Zero-point isotope shift between ¹¹⁵In¹²C and ¹¹⁵In¹³C

The ⁴Σ⁻ state of ¹¹⁵In¹²C, not rotating and with electron spin ignored, is modelled in cm⁻¹ on the whole line by

H = −2.62205 d²/dx² + V, V = 22830y² − 1200y³ + 1600y⁴ − 500y⁵, y = 1 − e⁻ˣ < 1.

Here x = 1.3(r − 2.201) for a bond length r in Å, and the reduced mass 10.8653 u gives the kinetic coefficient K = 2.62205. V was fitted to CCSD(T)/def2-TZVPP energies from 1.94 to 2.71 Å (rms error 2 cm⁻¹ about its unrounded minimum) and made to keep a single well outside that range; the rounded numbers define H.

For ¹¹⁵In¹³C (reduced mass 11.6814 u) V is the same and K = 2.43887. With E(K) the lowest eigenvalue, bound Δ = E(2.62205) − E(2.43887), and the rms spread of r in ¹¹⁵In¹²C. All claims are about this model, not about experiment.

Bounds, including derived ones and any figure marked "at least", are rounded outwards (lower ones down, upper ones up). Percentages of Δ come from the printed bounds, and ⟨V⟩ is the printed upper bound less the kinetic energy.

Sturm's theorem gives V ≥ 22567y², a Morse curve, so at each K used below

E(K) ≥ √(22567K) − K/4.

This is 242.59 for ¹¹⁵In¹²C and 233.99 for ¹¹⁵In¹³C. The state exp(−px − be⁻ˣ) has kinetic energy Kp/2. For ¹¹⁵In¹²C, p = 92.86 and b = 93.4 give 121.74178 and ⟨V⟩ ≈ 122.36751, so E ≤ 244.10929, with energy variance 1.632. For ¹¹⁵In¹³C, p = 96.36 and b = 96.9 give 117.50476 and ⟨V⟩ ≈ 117.94237, so E ≤ 235.44713, with energy variance 1.417. From V ≥ 22500y², the next levels are at least 722.7 and 697.2. Temple's inequality subtracts 1.632/478.59 and 1.417/461.75, leaving the lower bounds 244.10587 and 235.44405.

Subtracting gives 7.1 ≤ Δ ≤ 10.2 with the Morse bound. But H is linear in K, so E(K) is concave, and the slope Δ/0.18318 lies between those of chords reaching a distance h further out on either side, to fictitious masses. Errors in E are then multiplied by 0.18318/h, while curvature costs more as h grows. With h = 0.4, the Morse formula gives E(3.02205) ≥ 260.39 and E(2.03887) ≥ 213.99, so

(260.39 − 244.10929)/0.4 ≤ Δ/0.18318 ≤ (235.44713 − 213.99)/0.4, or 7.4 ≤ Δ ≤ 9.9.

The table repeats this with three grades of bound on E, each also calculated at the fictitious masses. The last multiplies the trial state by a sextic in y (5 ms per mass), which gives [244.1082507, 244.1082508] and [235.4461607, 235.4461608] for the two real ones.

Δ from | Morse | Temple | Temple, 7 functions
subtraction | [7.1, 10.2] | [8.6587, 8.6653] | [8.6620899, 8.6620901]
h = 1 | [7.4, 10.2] | [7.8, 10.0] | [7.8, 10.0]
h = 0.4 | [7.4, 9.9] | [8.2, 9.3] | [8.2, 9.3]
h = 0.1 | [5.5, 11.6] | [8.42, 8.93] | [8.42, 8.92]
h = 0.02 | [−6, 23] | [8.45, 8.87] | [8.49, 8.85]
h = 0.005 | [−48, 63] | [8.37, 8.94] | [8.50, 8.83]

With the Morse bound, chords at h = 0.4 narrow the width from 36% of Δ to 29%. With Temple's, subtraction (0.076% of Δ) beats the best chords (4.8%, at h = 0.02). With 7 functions, subtraction (2.3×10⁻⁶% of Δ) beats the best chords (3.8%, at h = 0.005). The table's best ends give 8.6620899 ≤ Δ ≤ 8.6620901 cm⁻¹. The harmonic rule √22830·(√2.62205 − √2.43887) = 8.70107 is too high by at least 0.038; less the Morse term 0.18318/4 it is 8.65528, too low by at least 0.0068.

The slope dE/dK is ⟨−d²/dx²⟩. Chords to K = 2.62205 ± 0.003, with 11 functions, put it between 46.4293 and 46.4561, so Heisenberg's inequality gives Var x ≥ 1/(4·46.4561). In the other direction, the sum rule Σₙ(Eₙ − E₀)|x₀ₙ|² = 2.62205 gives Var x ≤ 2.62205/(E₁ − E₀). From V ≥ 22600(y − 0.0004)² − 1, E₂ ≥ 1199, and Lehmann's method with 10 functions proves E₁ − E₀ ≥ 484.192. Dividing by the scale 1.3 Å⁻¹, the rms spread of r in ¹¹⁵In¹²C lies in [5.642, 5.661] pm. A grid solution has 5.652 pm, with 0.60% of the sum rule beyond n = 1 (both uncertified). The harmonic value 5.6309 pm is too low by at least 0.011 pm.

Gaps and ratios use the printed bounds unless stated. Intermediate decimals and uncertified values are each rounded from full precision, but the Morse term is subtracted from the harmonic rule as printed.